Critical couplings of the finite-range well 1/r + 6r² in four dimensions, from Birman–Schwinger traces

In the continuum in four dimensions, H = −∇² − g v(r) (ħ = 1, mass ½), with v(r) = 1/r + 6r² for r < 1 and v = 0 beyond. Bound states with ℓ = 0 appear at couplings g₁ < g₂ < …. Bound the first two from the sums Tₙ = Σⱼ gⱼ⁻ⁿ, then repeat for ℓ = 1 and for ℓ = 2.

Bounds are rounded outwards (lower ones down, upper ones up). Percentages come from the printed numbers.

At zero energy the radial function is f, with f″ + 3f′/r = −g v f and f(0) = 1. It joins 1/r² at r = 1 when the Jost function D(g) = f(1) + f′(1)/2 vanishes. In f = Σ(−g)ⁿfₙ, with f₀ = 1, the step from v fₙ to fₙ₊₁ turns r^p into r^(p+2)/((p + 2)(p + 4)). With D = Σ(−g)ⁿdₙ, so that dₙ₊₁ = ∫₀¹ r v fₙ dr/2:

v f₀ = 1/r + 6r²
f₁ = r/3 + r⁴/4
d₁ = 1/2 + 3/4 = 5/4 = 1.25
v f₁ = 1/3 + 9r³/4 + 3r⁶/2
f₂ = r²/24 + 9r⁵/140 + 3r⁸/160
d₂ = 1/12 + 9/40 + 3/32 = 193/480 ≈ 0.4020833
v f₂ = r/24 + 11r⁴/35 + 453r⁷/1120 + 9r¹⁰/80
f₃ = r³/360 + 11r⁶/1680 + 151r⁹/36960 + 3r¹²/4480
d₃ = 1/144 + 11/420 + 151/6720 + 3/640 = 2431/40320 ≈ 0.06029266
v f₃ = r²/360 + 13r⁵/560 + 229r⁸/5280 + 1241r¹¹/49280 + 9r¹⁴/2240
f₄ = r⁴/8640 + 13r⁷/35280 + 229r¹⁰/633600 + 1241r¹³/9609600 + r¹⁶/71680
d₄ = 1/2880 + 13/7840 + 229/105600 + 1241/1281280 + 9/71680 ≈ 0.005268067
d₅ ≈ 0.0003022836, d₆ ≈ 0.00001228133

Decimals are shown rounded, and later steps use unrounded values. D is the determinant Π(1 − g/gⱼ) of a positive kernel, so T₁ = d₁, T₂ = d₁T₁ − 2d₂, and so on by Newton's identities:

T₂ = 25/16 − 193/240 = 91/120 ≈ 0.7583333
T₃ = 91/96 − 193/384 + 2431/13440 = 263/420 ≈ 0.6261905
T₄ = 263/336 − 17563/57600 + 2431/32256 − 17009669/807206400 = 26845589/50450400 ≈ 0.5321185
T₅ ≈ 0.4540156, T₆ ≈ 0.3876274

Positivity means Tₙ^(−1/n) < g₁ < Tₙ₋₁/Tₙ. By Bonferroni's inequalities, the first zero of D cut off at order n is a lower bound for odd n and an upper one for even n. A validated node count gives 1.17111497 < g₁ < 1.17111498, and brackets give each printed bound's relative error, from the middle of that interval.

n | Tₙ^(−1/n) | Tₙ₋₁/Tₙ | zero at order n
1 | 0.80 (32%) | none | 0.80 (32%)
2 | 1.148 (2.0%) | 1.65 (41%) | none
3 | 1.1688 (0.20%) | 1.212 (3.5%) | 1.154 (1.5%)
4 | 1.17084 (0.023%) | 1.1768 (0.49%) | 1.1724 (0.11%)
5 | 1.171078 (0.0032%) | 1.17203 (0.078%) | 1.171056 (0.0050%)
6 | 1.1711097 (0.00045%) | 1.17127 (0.013%) | 1.1711171 (0.00018%)

Four traces also define a 2×2 Ritz problem, (T₁ − gT₂)(T₃ − gT₄) = (T₂ − gT₃)², or g² − 16.67918g + 18.20274 = 0. Its roots G₁ ≈ 1.17398 and G₂ ≈ 15.505 give g₁ ≤ 1.1740, 2.0 times closer than T₃/T₄, and g₂ ≤ 15.51. Taking G₂⁻⁴ ≈ 0.0000173 out of T₄ raises that trace's bound from 1.170840 to g₁ ≥ 1.170850, which removes 3.6% of its error. Taking G₁⁻² ≈ 0.72557 out of T₂ gives g₂ ≥ 5.52, which is 19% below the node count's g₂ ≈ 6.7749.

For ℓ = 1, the divisor is (p + 2)(p + 6) and D = f(1) + f′(1)/4:
v f₀ = 1/r + 6r²
f₁ = r/5 + 3r⁴/16
d₁ = 1/4 + 3/8 = 5/8 = 0.625
v f₁ = 1/5 + 111r³/80 + 9r⁶/8
f₂ = r²/60 + 37r⁵/1200 + 3r⁸/256
d₂ = 1/40 + 111/1600 + 9/256 = 829/6400 ≈ 0.1295313
v f₂ = r/60 + 157r⁴/1200 + 1259r⁷/6400 + 9r¹⁰/128
f₃ = r³/1260 + 157r⁶/72000 + 1259r⁹/748800 + 3r¹²/8192
d₃ = 1/720 + 157/28800 + 1259/230400 + 3/2048 = 141/10240 ≈ 0.01376953
d₄ ≈ 0.0009020429
T₂ = 25/64 − 829/3200 = 421/3200 = 0.1315625
T₃ = 421/5120 − 829/10240 + 423/10240 = 109/2560 ≈ 0.04257813
T₄ = 109/4096 − 349009/20480000 + 141/16384 − 1223854921/339189760000 ≈ 0.01456766
Then g² − 33.79389g + 89.74111 = 0, so 2.8784 ≤ g₁ ≤ 2.906 and, from T₂, 8.7 ≤ g₂ ≤ 30.9.

For ℓ = 2, the divisor is (p + 2)(p + 8) and D = f(1) + f′(1)/6:
v f₀ = 1/r + 6r²
f₁ = r/7 + 3r⁴/20
d₁ = 1/6 + 1/4 = 5/12 ≈ 0.4166667
v f₁ = 1/7 + 141r³/140 + 9r⁶/10
f₂ = r²/112 + 141r⁵/7700 + 9r⁸/1120
d₂ = 1/84 + 47/1400 + 3/160 = 1079/16800 ≈ 0.06422619
v f₂ = r/112 + 1107r⁴/15400 + 7263r⁷/61600 + 27r¹⁰/560
f₃ = r³/3024 + 123r⁶/123200 + 269r⁹/308000 + r¹²/4480
d₃ = 1/2016 + 123/61600 + 269/123200 + 3/4480 = 2371/443520 ≈ 0.005345869
d₄ ≈ 0.0002831800
T₂ = 25/144 − 1079/8400 = 569/12600 ≈ 0.04515873
T₃ = 569/30240 − 1079/40320 + 2371/147840 = 673/83160 ≈ 0.008092833
T₄ = 673/199584 − 613951/211680000 + 2371/1064448 − 205726253/181621440000 ≈ 0.001566366
Then g² − 54.79525g + 254.2765 = 0, so 5.026 ≤ g₁ ≤ 5.119 and, from T₂, 11.9 ≤ g₂ ≤ 49.7.

In these two cases node counts give g₁ ≈ 2.8815 and 5.0391, and g₂ ≈ 11.431 and 16.313, so g₂/g₁ goes from 5.78 to 3.97 and 3.24. Bargmann's 1/T₁ now falls short of g₁ by 44% and 52%, and T₂^(−1/2) by 4.3% and 6.6%. Since 5.119 < 5.52, the first ℓ = 2 level binds before the second ℓ = 0 level.